16 free fermions in a polyomino of 13 squares

A · · · · ·
B C D E · ·
F G · · · ·
H I J K L M

A to M are unit squares. Spinless fermions fill the lowest 16 levels λₙ of the continuum −∇² in their union, which has hard walls. Bound each level and the total energy. Is Weyl's two-term formula a bound?

Bounds are rounded outwards (lower ones down, upper ones up). Gaps and percentages come from the printed numbers.

With area 13, the Li–Yau bound on the sum is 2π×16²/13 ≥ 123.7. Cutting the region into rectangles, and freeing each side that isn't entirely wall, lowers every level. A rectangle's levels are π² times the sum of (half-waves/length)² along x and y:

piece | size | hard on | levels/π²
A | 1×1 | left, right, top | 1 + (1/2)² = 5/4; too high: 1 + (3/2)² = 13/4
BCFGHI | 2×3 | left, bottom | (1/4)² + (1/6)² = 13/144; (1/4)² + (1/2)² = 5/16; (3/4)² + (1/6)² = 85/144; (1/4)² + (5/6)² = 109/144; (3/4)² + (1/2)² = 13/16; (3/4)² + (5/6)² = 181/144; (1/4)² + (7/6)² = 205/144; (5/4)² + (1/6)² = 229/144; (5/4)² + (1/2)² = 29/16; too high: (3/4)² + (7/6)² = 277/144
DE | 2×1 | right, bottom, top | (1/4)² + 1 = 17/16; (3/4)² + 1 = 25/16; too high: (5/4)² + 1 = 41/16
JKLM | 4×1 | right, bottom, top | (1/8)² + 1 = 65/64; (3/8)² + 1 = 73/64; (5/8)² + 1 = 89/64; (7/8)² + 1 = 113/64; too high: (9/8)² + 1 = 145/64

Hard partitions raise every level:

piece | size | levels/π²
A | 1×1 | 1 + 1 = 2; too high: 1 + 2² = 5
BCFGHI | 2×3 | (1/2)² + (1/3)² = 13/36; (1/2)² + (2/3)² = 25/36; 1 + (1/3)² = 10/9; (1/2)² + 1 = 5/4; 1 + (2/3)² = 13/9; 1 + 1 = 2; (1/2)² + (4/3)² = 73/36; (3/2)² + (1/3)² = 85/36; too high: (3/2)² + (2/3)² = 97/36
DE | 2×1 | (1/2)² + 1 = 5/4; 1 + 1 = 2; too high: (3/2)² + 1 = 13/4
JKLM | 4×1 | (1/4)² + 1 = 17/16; (1/2)² + 1 = 5/4; (3/4)² + 1 = 25/16; 1 + 1 = 2; (5/4)² + 1 = 41/16; too high: (3/2)² + 1 = 13/4

Crouzeix–Raviart levels μₙ on triangles of diameter at most h give 1/λₙ ≤ 1/μₙ + (0.1893h)² (Liu). This proves λ₁₉ ≥ 26.4, which lets the Lehmann–Goerisch method turn 18 piecewise polynomial Ritz functions into lower bounds. Level by level, there are four lower bounds and two upper ones:

n | ≥ cut | ≥ enclosing 6×4 box | ≥ Liu | ≥ Lehmann | ≤ Ritz | ≤ partitioned
1 | 0.89 | 0.89 | 3.32 | 3.34574 | 3.34576 | 3.57
2 | 3.08 | 1.71 | 6.06 | 6.12867 | 6.12870 | 6.86
3 | 5.82 | 2.74 | 9.33 | 9.44987 | 9.44992 | 10.49
4 | 7.47 | 3.08 | 9.94 | 10.06480 | 10.06485 | 10.97
5 | 8.01 | 3.56 | 10.51 | 10.62401 | 10.62406 | 12.34
6 | 10.02 | 4.93 | 11.01 | 11.13865 | 11.13869 | 12.34
7 | 10.48 | 5.00 | 11.94 | 12.07492 | 12.07497 | 12.34
8 | 11.25 | 5.82 | 12.63 | 12.79756 | 12.79762 | 14.26
9 | 12.33 | 6.64 | 13.77 | 13.95712 | 13.95719 | 15.43
10 | 12.40 | 6.85 | 14.99 | 15.21677 | 15.21685 | 19.74
11 | 13.72 | 7.47 | 16.02 | 16.28104 | 16.28115 | 19.74
12 | 14.05 | 8.01 | 17.56 | 17.86662 | 17.86677 | 19.74
13 | 15.42 | 9.32 | 19.35 | 19.73919 | 19.73922 | 19.74
14 | 15.69 | 9.93 | 19.45 | 19.80532 | 19.80599 | 20.02
15 | 17.42 | 10.14 | 21.30 | 21.75834 | 21.75990 | 23.31
16 | 17.88 | 10.48 | 21.92 | 22.41150 | 22.41339 | 25.30

Below, bracketing sums the cut and partitioned columns, and the finer Liu row and the last row sum theirs. The other rows are separate runs. Rows with a polynomial degree use Lehmann–Goerisch and Ritz, on meshes that are plain or graded towards the re-entrant corners. Liu's totals are compared with the last upper bound.

method | size | total ≥ | total ≤ | gap/upper | time
bracketing | 4 and 4 pieces | 175 | 247 | 29% | –
Liu, h = 0.50 | 288 edges | 178.5 | – | 20% | 60 ms
Liu, h = 0.13 | 4896 edges | 219.1 | – | 1.6% | 0.7 s
degree 2 | 81 functions | no bound, as Ritz value 18 is 29.85 | 242.6 | – | 7 ms
degree 3 | 199 functions | 213 | 224 | 4.9% | 30 ms
degree 3, graded | 505 functions | 219.6 | 223.4 | 1.7% | 60 ms
degree 5, graded | 2331 functions | 222.6601 | 222.6651 | 0.0022% | 0.2 s

With perimeter 24, Weyl's (13λ − 24√λ)/(4π) = n − 1/2 gives 4.32, 5.96, 7.46, 8.89, 10.3, 11.6, 12.9, 14.2, 15.5, 16.7, 18.0, 19.2, 20.4, 21.6, 22.8, 24.0. It is over 0.6% too high for n = 1, 6, 7, 8, 9, 10, 11, 12, 13, 14, 15 and 16 and over 0.6% too low for n = 2, 3, 4 and 5, so it bounds the levels from neither side. Its total is 234.